Electron capture from hydrogen (n = 3) into B⁴⁺ (n = 11)

An electron in ℝ³ has H = −½Δ − 5/r_A − 1/r_B in atomic units, with A and B fixed R apart. In ξ = (r_A+r_B)/R and η = (r_B−r_A)/R, the level 11lσ of BH⁵⁺ has axial angular momentum m = 0, 2 nodes in ξ and 8 nodes in η, and 12mσ has one more in η (the names are those of the united atom). How close do their energies E come for 50 ≤ R ≤ 80?

Bounds are rounded outwards (lower ones down, upper ones up). Percentages and the tables' bounds on the gap come from the printed numbers.

A's n = 11 parabolic state with n₁ = 2, n₂ = 8 has E ≈ −0.1033 − 1/R − 99/(5R²) − 5808/(25R³), and B's n = 3 state with n₂ = 0 has E ≈ −1/18 − 5/R + 45/R² − 360/R³. To order 1/R these uncertified curves meet at 4/(52/1089) = 83.8, and with all their terms at 62.9. Their combinations have 8 + 0 = 8 or 9 nodes in η.

With E = −2p²/R², 2r_Ar_B(H−E) is the sum of X = −∂(ξ²−1)∂ + p²(ξ²−1) − 6Rξ on ξ > 1 and Y = −∂(1−η²)∂ + p²(1−η²) − 4Rη on |η| < 1. Both levels use X's third eigenvalue α, with Y's ninth or tenth β. Those never coincide, so 11lσ and 12mσ can't cross. As α + β grows with p and vanishes at a level, the level is above a trial energy exactly when α + β > 0 there. On Laguerre and Legendre series, X and Y are diagonal plus a sum of squares. Dropping the squares beyond a cut gives exact floors under α and β, and zeroing the coefficients beyond it gives ceilings.
At R = 63.56 and p = 15.89, 11lσ has α ≤ −274.99 and β ≤ 274.97, so α + β ≤ −0.02, and 12mσ has α ≥ −275.00 and β ≥ 275.05, so α + β ≥ 0.05. In Y, 252.5(1−η²) − 254.2η crests at η = −0.50 with the value 316.5, 41.5 above 11lσ's β ≈ 275.0, so the electron has to tunnel from B to A.

At 63.56, cuts at N Laguerre and L Legendre terms give:
N | L | 11lσ | 12mσ | apart by at least | time
5 | 21 | [−0.152, −0.124] | [−0.148, −0.119] | overlap | 10 ms
5 | 24 | [−0.1279, −0.1248] | [−0.1261, −0.1241] | overlap | 10 ms
6 | 27 | [−0.12511, −0.12500] | [−0.12502, −0.12495] | overlap | 10 ms
6 | 30 | [−0.125043, −0.125019] | [−0.124989, −0.124965] | 0.00003 | 20 ms
7 | 30 | [−0.1250228, −0.1250219] | [−0.1249694, −0.1249685] | 0.0000525 | 10 ms
8 | 33 | [−0.1250221, −0.1250220] | [−0.1249687, −0.1249686] | 0.0000533 | 20 ms

From 50 to 80 the two trade places. The last column has each one's probability (uncertified) of being on B's side of the crest in Y's potential.
R | 11lσ | 12mσ | gap ≤ | on B
50 | [−0.1416, −0.1415] | [−0.1340, −0.1339] | 0.0077 | 0.99, 0.04
63.4 | [−0.125160, −0.125159] | [−0.125063, −0.125062] | 9.8×10⁻⁵ | 0.91, 0.09
63.5 | [−0.125070, −0.125069] | [−0.125009, −0.125008] | 6.2×10⁻⁵ | 0.73, 0.27
63.56 | [−0.12502210, −0.12502209] | [−0.12496864, −0.12496863] | 5.35×10⁻⁵ | 0.47, 0.53
63.6 | [−0.124996, −0.124995] | [−0.124938, −0.124937] | 5.9×10⁻⁵ | 0.29, 0.71
63.7 | [−0.124941, −0.124940] | [−0.124849, −0.124848] | 9.3×10⁻⁵ | 0.09, 0.91
80 | [−0.1194, −0.1193] | [−0.1120, −0.1119] | 0.0075 | <0.01, >0.99

A table says nothing between its rows, but the product RE falls as R grows, by the virial theorem. So on a stretch [x, y] the gap is at least (y × 12mσ's floor at y − x × 11lσ's ceiling at x)/y. For instance,
on [75.3, 80], (75.3×0.1206 − 80×0.112)/80 ≥ 0.00151;
on [72, 75.3], (72×0.1216 − 75.3×0.1152)/75.3 ≥ 0.00107;
on [69.7, 72], (69.7×0.1224 − 72×0.1177)/72 ≥ 0.000790;
on [63.564, 63.579], (63.564×0.125019 − 63.579×0.124955)/63.579 ≥ 3.45×10⁻⁵;
on [63.55, 63.564], (63.55×0.125029 − 63.564×0.124966)/63.564 ≥ 3.54×10⁻⁵;
on [63.535, 63.55], (63.535×0.12504 − 63.55×0.124976)/63.55 ≥ 3.44×10⁻⁵;
on [52.5, 55.5], (52.5×0.1379 − 55.5×0.1296)/55.5 ≥ 0.000845;
on [50, 52.5], (50×0.1415 − 52.5×0.1318)/52.5 ≥ 0.00296.
44 stretches prove a gap of at least 3.00×10⁻⁵, 80 stretches (1.5 s) prove 5.00×10⁻⁵, and 131 stretches (2.5 s) prove 5.25×10⁻⁵. So the least gap is in [5.25×10⁻⁵, 5.35×10⁻⁵], which fixes it to 1.9%; its top end is 0.096% of hydrogen's n = 3 binding energy.

The slopes of the two series differ by 4/R² − 130/R³ + 383/R⁴ = 0.000507 at R = 63.6. With that, Landau–Zener theory (no bound) gives even odds of capture in one passage at the radial speed π(5.35×10⁻⁵)²/(2 ln 2 × 0.000507) = 1.3×10⁻⁵.